Is there a complete gap above band 1 of a hexagonal lattice with plane group p6mm?

An atom in the infinite continuum has H = −∇² + V with

V = −1.5 [cos x + cos y + cos(x − y)] + 0.8 [cos 2x + cos 2y + cos(2x − 2y)].

The coordinates are the phases bᵢ·r of the cell's reciprocal basis, so ∇² = ∂x² + ∂x∂y + ∂y², with energies in units of ħ²b₁²/2m. Reciprocal vectors G = (h, j) have integer entries, and |G|² = h² + hj + j². Bound Δ = min E₂(k) − max E₁(k), over the whole Brillouin zone of the primitive cell.

Bounds are rounded outwards (lower ones down, upper ones up), and squared distances are rounded up. Percentages and bounds on Δ come from the printed numbers, unless marked “before rounding” or “by slope”.

Term by term V ≥ −(1.5×3 + 0.8×3) = −6.9, and subdividing the cell proves V ≥ v = −3.05. Treated as separate oscillators (uncertified), the wells give no gap above band 1, to the digits shown.

well at (in units of π) | per primitive cell | V | curvatures κ | quanta √(2κ) | lowest level
(0.21, 0.42) | 6 | −3.05 | 0.523, 3.33 | 1.02, 2.58 | −1.25
(2/3, 4/3) | 2 | 1.05 | 1.28, 1.28 | 1.60, 1.60 | 2.65

Symmetry and time reversal leave 1/12 of the zone, a triangle with corners Γ = (0, 0), M = (1/2, 0) and K = (1/3, 1/3), where |k|² ≤ 1/3. Plane waves up to a cutoff give upper bounds. On the rest H(k) ≥ d(G) = (|G| − |k|max)² − 3.05. If every d exceeds −0.8, subtracting Σ V|G⟩⟨G|V/(d + 0.8) over them (Schur) gives a lower matrix, whose levels below −0.8 are lower bounds at every k. Where a coarse search puts the edges, the two matrices give:

G² up to | waves | least d | E₁ at K | E₂ at M
3 | 13 | (√4 − 0.577)² − 3.05 ≈ −1.0 | ≤ −1.87, no lower bound | ≤ −0.55, no lower bound
4 | 19 | (√7 − 0.577)² − 3.05 ≈ 1.2 | [−2.012, −1.940] | [−1.05, −0.85]
13 | 55 | (√16 − 0.577)² − 3.05 ≈ 8.7 | [−1.96239, −1.96170] | [−0.9077, −0.9052]
27 | 97 | (√28 − 0.577)² − 3.05 ≈ 19.2 | [−1.96215, −1.96214] | [−0.90703, −0.90702]

With 97 waves, the symmetry points and corners show that Δ ≤ −0.9 + 1.97 = 1.07:

k | levels for V = 0 | E₁ | E₂
Γ | 0, 1 (×6) | [−1.97, −1.96] | [−0.90, −0.89]
M | 1/4 (×2) | [−1.97, −1.96] | [−0.91, −0.90]
K | 1/3 (×3) | [−1.97, −1.96] | [−0.91, −0.90]

In between, use that H(k) − |k|² is affine in k. Cut the domain into six cells and freeze the lowest state of each centre. Its energy is at least E₁ and convex in k, so the corners prove E₁ ≤ −1.93:

corners | top Ritz value there
Γ, (1/4, 0), (1/6, 1/6) | −1.93, −1.95, −1.94
(1/6, 1/6), (1/3, 1/12), K | −1.94, −1.95, −1.93
(1/4, 0), (1/3, 1/12), (1/6, 1/6) | −1.95, −1.95, −1.95
(1/4, 0), M, (1/3, 1/12) | −1.94, −1.94, −1.96
(1/3, 1/12), (5/12, 1/6), K | −1.94, −1.95, −1.94
(1/3, 1/12), M, (5/12, 1/6) | −1.95, −1.95, −1.95

For E₂, cut the domain afresh, and in each cell add to the lower matrix a large multiple of the projector on the centre's lowest state. That has rank one, so the least eigenvalue μ is still at most E₂. For any point c, μ − |k − c|² is concave in k, so its least value at the corners bounds the whole cell. With rounded entries this gives E₂ ≥ −0.96:

corners | μ there | c | squared distance to c | least difference
Γ, (1/4, 0), (1/6, 1/6) | −0.92, −0.91, −0.92 | (0.08, 0.08) | 0.02, 0.03, 0.03 | −0.95
(1/6, 1/6), (1/3, 1/12), (1/4, 1/4) | −0.91, −0.91, −0.91 | (0.25, 0.17) | 0.01, 0.01, 0.01 | −0.92
(1/4, 0), (1/3, 1/12), (1/6, 1/6) | −0.91, −0.92, −0.90 | (0.31, 0.06) | 0.02, 0.01, 0.02 | −0.93
(1/4, 0), M, (1/3, 1/12) | −0.92, −0.93, −0.91 | (0.4, 0) | 0.03, 0.01, 0.01 | −0.95
(1/4, 1/4), (1/3, 1/12), K | −0.91, −0.92, −0.92 | (0.33, 0.21) | 0.01, 0.02, 0.02 | −0.94
(1/3, 1/12), M, K | −0.92, −0.92, −0.94 | (0.4, 0.21) | 0.03, 0.04, 0.02 | −0.96

Conversely, E₁ ≥ −1.962149 at K and E₂ ≤ −0.907021 at M, so Δ ≤ 1.055128. The slack is the distance to that, as a share of its size. Now bisect the worst cell repeatedly, each half keeping its parent's bound if that is better. Here the corner values and distances aren't rounded. For comparison, the last column uses only that √(E + 3.05) has slope at most 1 in k, with at least as many cells.

cells | max E₁ ≤ | min E₂ ≥ | Δ ≥ | slack | time | Δ ≥, by slope
1 + 1 | −1.84 | −1.07 | 0.77 | 27% | 13 ms | −0.68
6 + 6 | −1.934 | −0.944 | 0.990 | 6.2% | 84 ms | 0.22
24 + 24 | −1.956 | −0.912 | 1.044 | 1.1% | 0.3 s | 0.64
100 + 100 | −1.96120 | −0.90708 | 1.05412 | 0.096% | 1.3 s | 0.85
400 + 100 | −1.962115 | −0.907076 | 1.055039 | 0.0084% | 2.7 s | 0.95

So 1.055039 ≤ Δ ≤ 1.055128, and the gap is complete. Before rounding, the cutoff's uncertainty in the two levels behind the upper bound makes up 14% of this interval. Discarding the cells whose bounds rule them out puts the minimum within 0.096 of M, up to symmetry.

The same proof at other depths gives:

V scaled by | max E₁ | min E₂ | Δ
0.25 | [−0.15, −0.14] | [0.31, 0.32] | [0.45, 0.47]
0.5 | [−0.72, −0.71] | [0.07, 0.08] | [0.78, 0.80]
0.75 | [−1.34, −1.32] | [−0.37, −0.36] | [0.95, 0.98]
1 | [−1.962149, −1.962115] | [−0.907076, −0.907021] | [1.055039, 1.055128]